Pairing of 11 active spin-½ atoms in shells of an isotropic three-dimensional trap: quasi-spin bounds

The model keeps six levels at ε = 0, 1, 2, 3, 4, 5 (in model units), with room for 1, 3, 6, 10, 15, 21 time-reversed pairs. Of the 11 spin-½ atoms, one in level 5 stays unpaired (seniority 1), and its fixed energy 4 is left out. With p_j pairs in level j, and S₊ = Σ S_j₊ creating a pair in any state,
H = 2 p₂ + 4 p₃ + 6 p₄ + 8 p₅ + 10 p₆ − G S₊S₋, G = 0.25.
Bound the lowest energy E in this sector.

Bounds are rounded outwards (lower ones down, upper ones up), and the terms that go into them to the safe side. Gaps come from the printed numbers, unless stated otherwise.

Blocking leaves Ω = 1, 3, 6, 10, 14, 21 places for 5 pairs. The levels are quasi-spins 1/2, 3/2, 3, 5, 7, 21/2, with S_j₊S_j₋ = p_j(Ω_j − p_j + 1). The Fermi sea p = (1, 3, 1, 0, 0, 0) gives E ≤ 10 − 0.25·(1·1 + 3·1 + 1·6) = 7.5. The total quasi-spin is ≤ 55/2, so its Casimir gives S₊S₋ ≤ 5·51 = 255 and E ≥ 10 − 0.25·255 = −53.75. The state φ that attains 255 fills each level to 1/11, and has energy (1/11)·412 − 63.75 ≤ −26.2.

Schur complement. The state φ draws 5 of 55 places without replacement, so its energy variance is (5·50/54)·[3464/55 − (412/55)²] ≤ 31.8. Orthogonal to φ the quasi-spin is ≤ 53/2, so S₊S₋ ≤ 4·50 and H ≥ 10 − 0.25·200 = −40. With φ's energy rounded down, the lower root of (−26.3 − E)(−40 − E) = 31.8 gives E ≥ −42.1.

Cooper pairs as bosons. Since p_j ≥ S_j₊S_j₋/Ω_j, Cauchy–Schwarz shows that each pair has at least the energy z, for any z < 0 with G Σ Ω_j/(2ε_j − z) ≤ 1. At z = −6.87 that sum is 0.25·(1/6.87 + 3/8.87 + 6/10.87 + 10/12.87 + 14/14.87 + 21/16.87) < 1, so E ≥ 5·(−6.87) ≥ −34.4.

Two-level pieces. Write H as a sum of five pieces, each with one step of the spectrum and a share of G, so that E is at least the sum of their minima. With q pairs above level k, a piece is tridiagonal in q, for two quasi-spins that Perron–Frobenius makes maximal.
k | piece | quasi-spins | q | lowest ≥
1 | 2 q − 0.0325 S₊S₋ | 1/2, 27 | 4 to 5 | 1.02
2 | 2 q − 0.0525 S₊S₋ | 2, 51/2 | 1 to 5 | −4.88
3 | 2 q − 0.06 S₊S₋ | 5, 45/2 | 0 to 5 | −8.26
4 | 2 q − 0.06 S₊S₋ | 10, 35/2 | 0 to 5 | −10.34
5 | 2 q − 0.045 S₊S₋ | 17, 21/2 | 0 to 5 | −9.06
Piece 1 has diagonal (1.3375, 1.875) and off-diagonal −0.0325·(√250). Shifted by −1.02, its pivots are 0.318, 0.023 > 0.
Piece 2 has diagonal (−0.8875, −1.565, −2.0325, −2.29, −2.3375) and off-diagonal −0.0525·(20, √882, √1152, √940). Shifted by 4.88, its pivots are 3.99, 3.04, 2.05, 1.04, 0.049 > 0.
Piece 3 has diagonal (−1.8, −2.38, −2.72, −2.82, −2.68, −2.3) and off-diagonal −0.06·(√1350, √2464, √3096, √3024, √2050). Shifted by 8.26, its pivots are 6.46, 5.13, 3.81, 2.51, 1.25, 0.060 > 0.
Summing all five, E ≥ −31.52.

Barta. No off-diagonal element of H is positive, so E is at least the least local energy Hψ/ψ of any ψ > 0. With the amplitude Π x_j^p_j on each placement of the 5 pairs, Hψ/ψ = Σ 2ε_j p_j − G[5 + (Σ p_j/x_j)(Σ (Ω_j − p_j) x_j)]. For x = 1, 0.7978, 0.6491, 0.5481, 0.4743, 0.418, the five lowest of the 190 fillings p and the highest are
(0, 0, 0, 0, 0, 5): 50 − 0.25·(5 + 11.96173·26.0972) ≥ −29.292
(0, 0, 0, 0, 5, 0): 40 − 0.25·(5 + 10.5419·25.8157) ≥ −29.287
(0, 0, 0, 5, 0, 0): 30 − 0.25·(5 + 9.12243·25.4467) ≥ −29.284
(1, 3, 1, 0, 0, 0): 10 − 0.25·(5 + 6.301·24.1447) ≥ −29.284
(1, 0, 4, 0, 0, 0): 16 − 0.25·(5 + 7.1624·24.5908) ≥ −29.283
(1, 1, 0, 0, 0, 3): 32 − 0.25·(5 + 9.4305·25.1354) ≥ −28.510
So E ≥ −29.292.

The projected BCS state (S₁₊ + 0.8 S₂₊ + 0.66 S₃₊ + 0.56 S₄₊ + 0.49 S₅₊ + 0.43 S₆₊)⁵|blocked⟩/5! has a squared norm of about 6714, the t⁵ coefficient of (1 + t) (1 + 0.64 t)³ (1 + 0.4356 t)⁶ (1 + 0.3136 t)¹⁰ (1 + 0.2401 t)¹⁴ (1 + 0.1849 t)²¹. It has ⟨p⟩ ≈ 0.268, 0.562, 0.806, 0.997, 1.09, 1.28 and, from unrounded values, Σ 2ε_j⟨p_j⟩ ≤ 31.8168 and ⟨S₊S₋⟩ ≥ 243.193, so E ≤ 31.8168 − 0.25·243.193 ≤ −28.981. Barta's least and greatest local energies Hψ/ψ for a converged ψ > 0 (190 components, 30 ms) give −28.985 ≤ E ≤ −28.984, with ⟨p⟩ ≈ 0.270, 0.570, 0.818, 1.01, 1.07, 1.26. That upper bound is a gain of 36.484 on the sea, of which this projected state misses 0.0082%.

The column G = 0.25 gives the gap from each lower bound above to −28.984, as a share of that gain. The other two use their own gains, and retuned, unrounded bounds.
method | G = 0.0625 | G = 0.25 | G = 1 | time
Casimir | 1208% | 68% | 12% | <1 ms
Schur | 1022% | 36% | 0.23% | <1 ms
bosons | 153% | 15% | 5.7% | 0.2 s
two-level pieces | 232% | 7.0% | 0.23% | 0.1 s
Barta | 88% | 0.84% | 0.023% | 60 ms